Choosing N-representability conditions beyond P, Q and G: 6 electrons in 5 orbitals of [H₃C···H···SH]⁻ with H1 1.48 Å from C and 1.44 Å from S

The reacting complex [H₃C···H···SH]⁻, with H1 1.48 Å from C and 1.44 Å from S, in a straight line. Bond lengths in Å: C–H4 1.08. We keep 6 electrons in 5 localized RHF/cc-pVDZ orbitals, and freeze the other 22. Filled in the mean field: 1 = σ(C–H4), 2 = σ(H1–S), 3 = σ(H1–C). Empty: 4 = σ*(C–H1–S), 5 = σ*(C–H4).

H = Σ h_pq E_pq + ½ Σ (pq|rs)(E_pq E_rs − δ_qr E_ps), where E_pq = a_p†a_q + b_p†b_q, and a and b annihilate up and down electrons. Our bounds are for this finite model, defined by these rounded integrals, with h_pq = h_qp, (pq|rs) = (qp|rs) = (rs|pq) and all others zero. Repulsion integrals under 5 were replaced by their mean field. All energies are in millihartree.
h11 = −2288, h22 = −1991, h33 = −2197, h44 = −1516, h55 = −1465, h12 = 16, h13 = −149, h14 = −55, h15 = −197, h23 = −205, h24 = 248, h25 = −5, h34 = −62, h35 = −53, h45 = −26
(11|11) = 676, (11|22) = 204, (11|33) = 405, (11|44) = 308, (11|55) = 622, (22|22) = 589, (22|33) = 320, (22|44) = 472, (22|55) = 208, (33|33) = 576, (33|44) = 476, (33|55) = 428, (44|44) = 562, (44|55) = 323, (55|55) = 625
(13|13) = 22, (14|14) = 9, (15|15) = 148, (23|23) = 18, (24|24) = 90, (34|34) = 105, (35|35) = 25, (45|45) = 11
(11|13) = 17, (11|14) = 6, (11|15) = −9, (11|23) = −7, (11|24) = −50, (11|34) = 89, (11|35) = 29, (11|45) = 5, (22|12) = −8, (22|13) = 9, (22|14) = 10, (22|15) = 22, (22|23) = 32, (22|24) = 9, (22|25) = 5, (22|34) = −93, (22|45) = 5, (33|12) = −6, (33|13) = 28, (33|14) = 17, (33|15) = 90, (33|23) = 22, (33|24) = −94, (33|34) = 54, (33|35) = 6, (44|12) = −8, (44|13) = 17, (44|14) = 15, (44|15) = 61, (44|23) = 49, (44|24) = −92, (44|34) = −61, (55|13) = 12, (55|15) = 5, (55|23) = −8, (55|24) = −53, (55|34) = 99, (55|35) = 19
(13|14) = 13, (13|15) = 10, (13|34) = 5, (13|35) = 18, (13|45) = 12, (14|35) = 11, (14|45) = 9, (15|24) = −14, (15|34) = 35, (15|35) = −6, (23|24) = −30, (23|34) = −31, (24|34) = 15, (35|45) = 15

How cheaply can we bound the energy E of the lowest singlet to within 0.1? The variational 2-RDM (two-electron reduced density matrix) lower bound, or bootstrap, is a semidefinite program. Its unknowns are the one- and two-body moments (expectation values), and it minimizes ⟨H⟩ under conditions that the true state meets. The moments that it finds, the minimizer, need not be those of any state. They can be taken real, and averaged over spin rotations. We start with the sum rules ⟨N⟩ = 6, ⟨E_pq N⟩ = 6⟨E_pq⟩ and ⟨S²⟩ = 0, and with ⟨O†O⟩ ≥ 0 for every O that removes two electrons (the P condition), adds two (Q) or moves one (G). At each step we try further conditions, going on to larger ones, up to a limit, if none gains much. We shortlist them by their results, and from that list keep the cheapest that meets the target, or else the cheapest that gains at least two thirds as much as the best.

For orbital 1, say, α1 = a1†a1, β1 = b1†b1, α1′ = 1 − α1, n1 = E11, m1 = 2 − n1, S1 is its spin, and z1, s1 and d1 project on zero, single and double occupation. A configuration lists the number of electrons in each orbital. The upper bound comes from a trial state, here the lowest singlet eigenvector, at −7502.909. Its main configurations, with their weights rounded down, are 22200 98.2%, 02202 0.72%, 22020 0.50%, 20220 0.23%, 12111 0.12%, 11211 0.02%. Numbers are computed in floating point unless they are called proved. Proved bounds are rounded outwards. Unproved energies and gains can be off by 1 in their last digit, as we round them so that they add up. Working uses the printed numbers, an expectation value given without working uses the unrounded moments, and a 0 may be a small number rounded.

Step 1. P, Q and G give −7503.917, which leaves a gap of 1.008. We show a few of the moments, rounded, in units of 10⁻⁴. We mostly pick ones that differ a lot from the trial state's, or that a test below depends on.
moment | meaning | trial state | minimizer
z3 | σ(H1–C) empty | 54 | 61
m3n5 | holes in σ(H1–C) times electrons in σ*(C–H4) | 26 | 60
n4n5 | electrons in σ*(C–H1–S) times electrons in σ*(C–H4) | 19 | 62
S1·S3 | spin correlation of σ(C–H4) and σ(H1–C) | −8 | −6
S3·S4 | spin correlation of σ(H1–C) and σ*(C–H1–S) | −8 | −7
S3·S5 | spin correlation of σ(H1–C) and σ*(C–H4) | 3 | 5
E51² | a pair from σ(C–H4) to σ*(C–H4) | −1704 | −1748
Against the trial state, the minimizer changes the terms of H that move no electrons by +1.31. Among the others, it saves most on moving a pair from σ(C–H4) to σ*(C–H4) (−0.65), then a pair from σ(H1–C) to σ*(C–H1–S) (−0.63), then two electrons from σ(C–H4) and σ(H1–C) to σ*(C–H1–S) and σ*(C–H4) (−0.40).
With K = n4 + n5 electrons excited, ⟨K(K − 1)⟩/⟨K⟩ would be 1 for double excitations alone. It is 1.01 in the trial state and 1.27 in the minimizer, whose excitations come in larger bunches.

Erdahl's T1 condition is ⟨O†O + OO†⟩ ≥ 0 for any sum O of products of three annihilators. The three-body terms cancel. T2 is like T1, but for products of a creator followed by two annihilators. The negative eigenvalues of the whole T1 matrix, over spin orbitals, add up to −109 in those units, with most weight on products of the orbitals 345 (16%), 135 (15%), 344 (14%) and 145 (10%). Those of T2 add up to −800, led by 1†34 (7%), 4†15 (6%), 3†34 (5%) and 5†15 (5%).

To find the numbered tests, we scan thousands of simple inequalities at the minimizer, and pick a few that it breaks, favouring short ones with a large estimated gain.

(1) The spin of σ(H1–C) can't pair fully with σ(C–H4) and σ*(C–H1–S) at once. They have spin j ≤ 1, and its product with a spin ½ is at least −(j + 1)/2. So S3·(S1 + S4) ≥ −s3.
⟨s3 + S1·S3 + S3·S4⟩ = 9 + (−6) + (−7) = −4, which is impossible. The trial state gives 1.2. Mixing in 4/5.2 ≈ 77% of the trial state would repair it, so alone it can close at most that much of the gap.

(2) The spin of σ*(C–H4) can couple to σ(H1–C) only while that holds one electron, and S3·S5 is −¾ in a singlet and ¼ in a triplet. So S3·S5 ≤ ¼ s3.
⟨¼ s3 − S3·S5⟩ = ¼(9) − 5 = −2.75, which is impossible. The trial state gives 1.1.

(3) W = 2 S3·S4 + S1·S3 vanishes unless σ(H1–C) has an unpaired electron. If only orbital 4 has one too, W ≥ −3/2, and if only 1 has, W ≥ −¾. If both have, W is ¾ in the quartet and −¾ ± ½√3 in the doublets. So, rounding down, W ≥ −(13/8) s3.
⟨(13/8) s3 + 2 S3·S4 + S1·S3⟩ = (13/8)(9) + 2(−7) + (−6) ≈ −5.4, which is impossible. The trial state gives 3.5.

T2′ extends T2 by letting each of its two squares add its own single annihilators, on any of the same orbitals, to O. Three sets in braces give the orbitals for each of O's three factors. Doublet or quartet limits O to that spin. We can ask that a few orbitals have a positive reduced density matrix, with only the electron numbers and spins that the other orbitals can complete. Its higher moments are new unknowns, shared with any other condition on those orbitals.
A condition's cost is its number of Lagrange multipliers: one for an equation or inequality, and r(r + 1)/2 for each spin block with r rows, which makes 1000 for P, Q and G. Its least eigenvalue is that of its matrix at the current minimizer, in the moments' units, with a row for each distinct product of operators. Its gain is the rise in the bound when we add it and solve again. A density matrix has a row for each allowed state. Higher moments are chosen to make the least eigenvalue as large as possible, even where kept conditions share them.
To search for good orbitals for a type of condition, we estimate the gains of many choices, solve with up to three of the most promising, and list the best. Other candidates may just take the orbitals of a numbered test. In all we solve with 16 conditions, and list 8.
condition | cost | least eigenvalue | gain
(1) alone | 1 | – | 0.073
density matrix of {3,5} | 15 | −1.4 | 0.040
quartet T2 on {3,4,5}†{1,5}{3,5} | 45 | −5.0 | 0.364
T2 on {1,3}†{3}{4,5} | 46 | −6.0 | 0.225
quartet T1 | 55 | 0 | 0.000
(3) for every choice of orbitals | 60 | – | 0.059
density matrix of {1,3,4} | 91 | −0.85 | 0.393
T2′ on {3}†{1,5}{3,4} | 146 | −6.7 | 0.263
We keep quartet T2 on {3,4,5}†{1,5}{3,5}, and the gap falls to 0.644.

Step 2. The unit is now 10⁻⁵.
moment | meaning | trial state | minimizer
m1n5 | holes in σ(C–H4) times electrons in σ*(C–H4) | 3120 | 3266
m3n5 | holes in σ(H1–C) times electrons in σ*(C–H4) | 265 | 524
n4n5 | electrons in σ*(C–H1–S) times electrons in σ*(C–H4) | 187 | 512
S1·S4 | spin correlation of σ(C–H4) and σ*(C–H1–S) | 34 | 62
E51² | a pair from σ(C–H4) to σ*(C–H4) | −17044 | −17358
⟨K(K − 1)⟩/⟨K⟩ is 1.20, against 1.01 in the trial state.

The negative eigenvalues of T1 add up to −613, led by 135 (16%), 344 (14%), 345 (13%) and 145 (12%). Those of T2 add up to −5058, led by 1†34 (6%), 4†15 (6%), 1†14 (5%) and 1†15 (5%).

(4) This tests the amplitude for moving two electrons from σ(C–H4) and σ*(C–H1–S) to σ(H1–C) and σ*(C–H4) with the T1 operators u = a1b3a5, v = a1b1a4 and w = a1a3b5, writing (u,v) for ⟨u†v + vu†⟩.
(u,u) = ⟨α1β3α5 + α1′β3′α5′⟩ = ⟨½ n5 + ¼ m1m3 − ¼ m1n5 − ¼ m3n5 − ⅓ S1·S3 + ⅓ S1·S5 − ⅓ S3·S5⟩ = ½(1796) + ¼(343) − ¼(3266) − ¼(524) − ⅓(−64) + ⅓(−76) − ⅓(37) ≈ 19.9
(v,v) = ⟨α1β1α4 + α1′β1′α4′⟩ = ⟨½ n4 + z1 − ½ m1n4⟩ = ½(1720) + 786 − ½(386) = 1453
(w,w) = ⟨α1α3β5 + α1′α3′β5′⟩ = ⟨½ n5 + ¼ m1m3 − ¼ m1n5 − ¼ m3n5 + ⅓ S1·S3 − ⅓ S1·S5 − ⅓ S3·S5⟩ = ½(1796) + ¼(343) − ¼(3266) − ¼(524) + ⅓(−64) − ⅓(−76) − ⅓(37) ≈ 27.9
(u,v) = ⟨a5†b3†b1a4⟩ = ⟨⅓ E31E54 + ⅙ E51E34⟩ = ⅓(−1142) + ⅙(955) = −221.5
(u,w) = ⟨−a3†b5†b3a5⟩ = ⟨⅔ S3·S5⟩ = ⅔(37) ≈ 24.7
(v,w) = ⟨−a3†b5†b1a4⟩ = ⟨−⅙ E31E54 − ⅓ E51E34⟩ = −⅙(−1142) − ⅓(955) = −128
For O = 13u + 2v − w, (O,O) = 169(19.9) + 4(1453) + 27.9 + 52(−221.5) − 26(24.7) − 4(−128) ≈ −2445, which is impossible. The trial state gives 2713.

(5) The spin of σ*(C–H1–S) can couple to σ(C–H4) only while that holds one electron. So S1·S4 ≤ ¼ s1.
⟨¼ s1 − S1·S4⟩ = ¼(116) − 62 = −33, which is impossible. The trial state gives 9.5.

Braces limit O to some orbitals.
We solve with 16 conditions, and list 8.
condition | cost | least eigenvalue | gain
(4) with any coefficients | 6 | −14 | 0.038
density matrix of {1,4} | 15 | −18 | 0.015
T2 on {1,4} | 39 | −30 | 0.004
quartet T1 | 55 | 0 | 0.000
density matrix of {1,3,5} | 91 | −2.8 | 0.295
(4) for every choice of orbitals | 120 | – | 0.036
T2 on {1,3}†{1,3}{4,5} | 172 | −78 | 0.265
T2′ on {1,3}†{3}{3,4,5} | 181 | −24 | 0.081
We keep the density matrix of {1,3,5}, and the gap falls to 0.349.

Step 3.
moment | meaning | trial state | minimizer
m2m3 | holes in σ(H1–S) times holes in σ(H1–C) | 2 | 136
m2n4 | holes in σ(H1–S) times electrons in σ*(C–H1–S) | 989 | 1081
n4n5 | electrons in σ*(C–H1–S) times electrons in σ*(C–H4) | 187 | 453
E51² | a pair from σ(C–H4) to σ*(C–H4) | −17044 | −17190
E43n4 | an electron from σ(H1–C) to σ*(C–H1–S), times electrons in σ*(C–H1–S) | 175 | 195

The negative eigenvalues of T1 add up to −511, led by 345 (16%), 344 (14%), 244 (11%) and 135 (10%). Those of T2 add up to −4148, led by 1†34 (6%), 3†24 (6%), 3†34 (5%) and 4†15 (4%).

(6) This tests the amplitude for moving a pair from σ(H1–C) to σ*(C–H1–S) with the T1 operators u = a2a4b4, v = a2b3a4, w = a2a3b4 and x = a2a3b3.
(u,u) = ⟨α2α4β4 + α2′α4′β4′⟩ = ⟨½ m2 + d4 − ½ m2n4⟩ = 500
(v,v) = ⟨α2β3α4 + α2′β3′α4′⟩ = ⟨½ n4 + ¼ m2m3 − ¼ m2n4 − ¼ m3n4 − ⅓ S2·S3 + ⅓ S2·S4 − ⅓ S3·S4⟩ = 63
(w,w) = ⟨α2α3β4 + α2′α3′β4′⟩ = ⟨½ n4 + ¼ m2m3 − ¼ m2n4 − ¼ m3n4 + ⅓ S2·S3 − ⅓ S2·S4 − ⅓ S3·S4⟩ = 74
(x,x) = ⟨α2α3β3 + α2′α3′β3′⟩ = ⟨1 − ½ m2 − m3 + z3 + ½ m2m3⟩ = 99091
(u,v) = ⟨b4†b3α2′ − b4†b3α4⟩ = ⟨−½ E43n4 + ⅓ E43m2 − ⅙ E42E23⟩ = −105
(u,w) = ⟨−a4†a3α2′ + a4†a3β4⟩ = ⟨½ E43n4 − ⅙ E43m2 − ⅙ E42E23⟩ = 105
(u,x) = ⟨a4†b4†b3a3⟩ = ⟨½ E43²⟩ = −7124
(v,w) = ⟨−a3†b4†b3a4⟩ = ⟨⅔ S3·S4⟩ = −52
(v,x) = ⟨−a4†a3 + a4†a3α2′ + a4†a3β3′⟩ = ⟨−½ E43 + ½ E43m3 + ⅙ E43m2 + ⅙ E42E23⟩ = 1111
(w,x) = ⟨b4†b3 − b4†b3α2′ − b4†b3α3′⟩ = ⟨½ E43 − ½ E43m3 − ⅓ E43m2 + ⅙ E42E23⟩ = −1111
For O = 15u + 4v − 3w + x, (O,O) = 225(500) + 16(63) + 9(74) + 99091 + 120(−105) − 90(105) + 30(−7124) − 24(−52) + 8(1111) − 6(−1111) = −5703, which is impossible. The trial state gives 1902. So alone it can close at most 5703/7605 ≈ 75% of the gap.

A triangle inequality says that the probabilities of an occupation pattern on three spin orbitals and of its opposite have a nonnegative sum.
We solve with 24 conditions, and list 11.
condition | cost | least eigenvalue | gain
(6) alone | 1 | – | 0.041
density matrix of {2,3} | 15 | −3.7 | 0.014
T2 on {1,2} | 39 | 23 | 0.000
quartet T2 on {3}†{1,4,5}{2,3,4,5} | 45 | −19 | 0.050
quartet T1 | 55 | 0 | 0.000
T1 on {1,5}{1,5}{3,4,5} | 58 | −25 | 0.045
T2′ on {2,3} | 81 | −2.2 | 0.001
T1 on {2,3,4,5} | 220 | −45 | 0.117
all triangle inequalities | 240 | 2.8 | 0.000
T1 on {2,4}{1,3,4}{2,3,4,5} | 423 | −44 | 0.143
quartet T2 on {1,2,3,4,5}†{1,4,5}{3,4,5} | 465 | −62 | 0.253
We keep quartet T2 on {1,2,3,4,5}†{1,4,5}{3,4,5}, and the gap falls to 0.096.

These three additions cost 601, and meet the target. Leaving out each addition in turn would lose 0.000, 0.019 and 0.253. So quartet T2 on {3,4,5}†{1,5}{3,5}, the costliest that the target can spare, could now be dropped, which would save 45 and leave a gap of 0.096. For comparison, P, Q and G would leave 0.111 with all of T1 at a cost of 875, or 0.002 with all of T2′ at a cost of 10455.

For the conditions that we kept, the Lagrange multipliers write H as a constant plus terms with nonnegative expectation values (a sum-of-squares certificate, too long to print). Rounding them and the trial state, checking in exact arithmetic and rounding the result outwards proves −7503.006 ≤ E ≤ −7502.909.
Evaluating the certificate in the trial state shows where the remaining gap is, rounded so as to add up: 0.013 in P, 0.015 in Q, 0.050 in G, 0.005 in the density matrix of {1,3,5} and 0.013 in quartet T2 on {1,2,3,4,5}†{1,4,5}{3,4,5}. The other condition has under 0.001.